Spectral gap of a quantum graph with eight vertices and eight wires

The wires are AD, AF, BC of length 1; EG of length 2; AB, BE, EF, FH of length 4. The Hamiltonian is −d²/dx², with ψ continuous and outgoing slopes that add up to zero at each vertex, so λ₁ = 0. Bound the gap λ₂. Does deleting a wire raise it or lower it?

Bounds are rounded outwards (lower ones down, upper ones up). Percentages and ratios come from the printed bounds.

Cutting AD, BC, EG or FH disconnects the graph, so rearrangement compares it only with an interval of the same length 21 (Nicaise): λ₂ ≥ π²/441 ≥ 0.0223.

From above, take ψ linear on each wire, with A = 3, B = −4, C = −4, D = 3, E = −5, F = 4, G = −6, H = 11.

wire | ℓ | ∫ψ′² | ∫ψ | ∫ψ²
AB | 4 | 49/4 | −2 | 52/3
AD | 1 | 0 | 3 | 9
AF | 1 | 1 | 7/2 | 37/3
BC | 1 | 0 | −4 | 16
BE | 4 | 1/4 | −18 | 244/3
EF | 4 | 81/4 | −2 | 28
EG | 2 | 1/2 | −11 | 182/3
FH | 4 | 49/4 | 30 | 724/3
all | 21 | 93/2 | −1/2 | 466

With its mean removed, λ₂ ≤ (93/2)/(466 − (−1/2)²/21) = 3906/39143 ≤ 0.09979.

On all such functions, ∫ψ′² − 0.099∫ψ² has the diagonal (2.052, 1.203, 0.967, 0.967, 0.67, 1.203, 0.434, 0.118) and the off-diagonals −1.0165 for ℓ = 1, −0.533 for ℓ = 2 and −0.316 for ℓ = 4. Of its pivots 2.05, 1.15, 0.072, 0.178, −2.36, 1.95, 0.244, 0.0017, one is negative, so these functions' gap exceeds 0.099. The rest of a general ψ vanishes at the vertices, adds its energy without a cross term, and costs at least π²/16. By Cauchy–Schwarz, 1/λ₂ ≤ 1/0.099 + 16/π², so λ₂ ≥ 0.08530. Dividing the wires into equal elements, the same two arguments give:

length | nodes | lower | upper | width/upper | time
1 | 21 | 0.09007 | 0.09091 | 0.92% | 2 ms
1/2 | 42 | 0.09019 | 0.09040 | 0.23% | 3 ms
1/4 | 84 | 0.090218 | 0.090271 | 0.059% | 4 ms
1/8 | 168 | 0.090225 | 0.090239 | 0.016% | 10 ms

On a wire of length ℓ, a solution of energy k² is fixed by its end values, which allows an exact count. The number of levels below k² is Σ⌊kℓ/π⌋ plus the number of negative Gaussian pivots of the vertex matrix with diagonal Σ cot kℓ and off-diagonals −1/sin kℓ.

Here every kℓ is below π, so only the pivots count.

k | pivots, A to H | count
0.30037 | 6.84, 3.83, 0.250, 0.613, −7.63, 6.55, 0.848, 8.5×10⁻⁵ | 1
0.30038 | 6.84, 3.83, 0.249, 0.613, −7.64, 6.55, 0.848, −6.6×10⁻⁶ | 2

The count alone gives 0.0902221 ≤ λ₂ ≤ 0.0902282, and its lower bound is 4.0 times the first one. The elements' best lower bound is sharper, so in all 0.090225 ≤ λ₂ ≤ 0.0902282.

Deleting a wire removes both a connection and some length. The same count is repeated for each wire that lies on a loop.

deleted | trial ψ at its vertices | new λ₂ ≥ | new λ₂ ≤ | change of midpoint
EF | −5, 4 | 0.041833 | 0.041834 | −54%
AB | 3, −4 | 0.050264 | 0.050265 | −44%
AF | 3, 4 | 0.032649 | 0.032650 | −64%
BE | −4, −5 | 0.067765 | 0.067766 | −25%

Among these, the largest fall is 64%, for AF.